The ³I terms of f⁴ with Coulomb repulsion: a test of Hund's first rule by pair counting

Four electrons occupy the 14 states of one l = 3 shell, as in Pm³⁺, without spin–orbit coupling. They interact with the Slater–Condon parameters F₂ = 340, F₄ = 49 and F₆ = 5 cm⁻¹ (F₂ = F²/225, F₄ = F⁴/1089, F₆ = F⁶/7361.64, and F⁰ is dropped). Bound E, the lowest of the two ³I terms, and compare it with the term that Hund's rules pick.

Bounds are rounded outwards (lower ones down, upper ones up). Gaps and percentages come from the printed numbers.

H = Σ V_λ n_λ, where n_λ counts the pairs of orbital angular momentum λ, and the V_λ for λ = 0, 1, … are
¹S: 60 F₂ + 198 F₄ + 1716 F₆ = 38682
³P: 45 F₂ + 33 F₄ − 1287 F₆ = 10482
¹D: 19 F₂ − 99 F₄ + 715 F₆ = 5184
³F: −10 F₂ − 33 F₄ − 286 F₆ = −6447
¹G: −30 F₂ + 97 F₄ + 78 F₆ = −5057
³H: −25 F₂ − 51 F₄ − 13 F₆ = −11064
¹I: 25 F₂ + 9 F₄ + F₆ = 8946
Hund's term ⁵I occurs once and contains the determinant with m = 3, 2, 1, 0 up. That has n₁ = 3/7, n₃ = 5/3 and n₅ = 82/21, so E(⁵I) = −49455.

Minimizing ⟨H⟩ over mean n_λ ≥ 0, under conditions that every state obeys, bounds E from below. Of the 6 pairs, spin 1 makes Y = n₁ + n₃ + n₅ = S(S + 1)/2 + 3·4·2/8 = 4 triplets. L = 6 fixes X = 2 n₁ + 6 n₂ + 12 n₃ + 20 n₄ + 30 n₅ + 42 n₆ at 42 + 4·2·12 = 138. So E ≥ −48727, at n₃ = 11/9, n₄ = 2 and n₅ = 25/9. The squares of the charge and spin multipoles of rank k ≤ 6 can't be negative: G_k = 4 + 2 Σ R_k n_λ ≥ 0 and G′_k = 12 + 2 (Σ_(λ odd) − 3 Σ_(λ even)) R_k n_λ ≥ 0, with the 6j symbol R_k = 7(−1)^λ{3 3 λ; 3 3 k}. With v particles unpaired (the seniority), the quasi-spin Casimir gives n₀ = (4 − v)(12 − v)/28. Only v = 4 occurs here, so n₀ = 0.

Each step imposes the violated condition that raises the bound most. Bounds come from the unrounded minima.
1. G₂ = 4 + (60 n₀ + 45 n₁ + 19 n₂ − 10 n₃ − 30 n₄ − 25 n₅ + 25 n₆)/30 is −13/18 there. Imposing G₂ ≥ 0 gives E ≥ −44868, at n₂ ≈ 0.580, n₃ = 37/48, n₄ ≈ 1.42 and n₅ = 155/48.
Now all 12 hold. The linear program's multipliers give a certificate, in which no term after the first is negative in this sector. Using Σ n_λ = 6,
H = −44867.625 + 25546.5 n₀ + 6051.5 n₁ + 6583.5 n₆ + 5343.75 G₂ − 5817 (Y − 4) − 108.0625 (X − 138) ≥ −44867.625.

The best ³I vector in 7 determinants, with n_λ ≈ 0, 0.30, 0.0004, 1.96, 1.01, 1.74, 0.99, gives E ≤ −24926. Its excess of 19942 over −44868 comes from the certificate's terms (multiplier times value in the unrounded state), led by 5343.75·2.17 for G₂ (58%), 6583.5·0.988 for n₆ (33%) and 6051.5·0.305 for n₁ (9%). The linear program (1 ms) leaves a gap of 81% of 24529, that vector's distance to ⁵I. For O cubic in the fermion operators, O†O + OO† ≥ 0 has no three-body part. These T1 and T2 conditions (80 ms) raise the bound to −41329 (gap 67%).
So 8126 ≤ E − E(⁵I) ≤ 24529 cm⁻¹, with the lower bound from the run with T1 and T2, whose own certificate isn't printed. The ³I terms obey Hund's first rule, as the sum rules already show.

Lower and upper bounds on the lowest term of each of these types, measured from ⁵I:
term | how many | linear program | + T1, T2 | at most
³P | 3 | 10988 | 14847 | 21259
³D | 2 | 9962 | 13637 | 20565
³F | 4 | 8423 | 12463 | 23651
³G | 3 | 6964 | 10935 | 18760
³H | 4 | 5884 | 9134 | 17462
³I | 2 | 4587 | 8126 | 24529
³K | 2 | 3673 | 9311 | 13708
³L | 1 | 4737 | 11743 | 18931
³M | 1 | 11634 | 19670 | 22351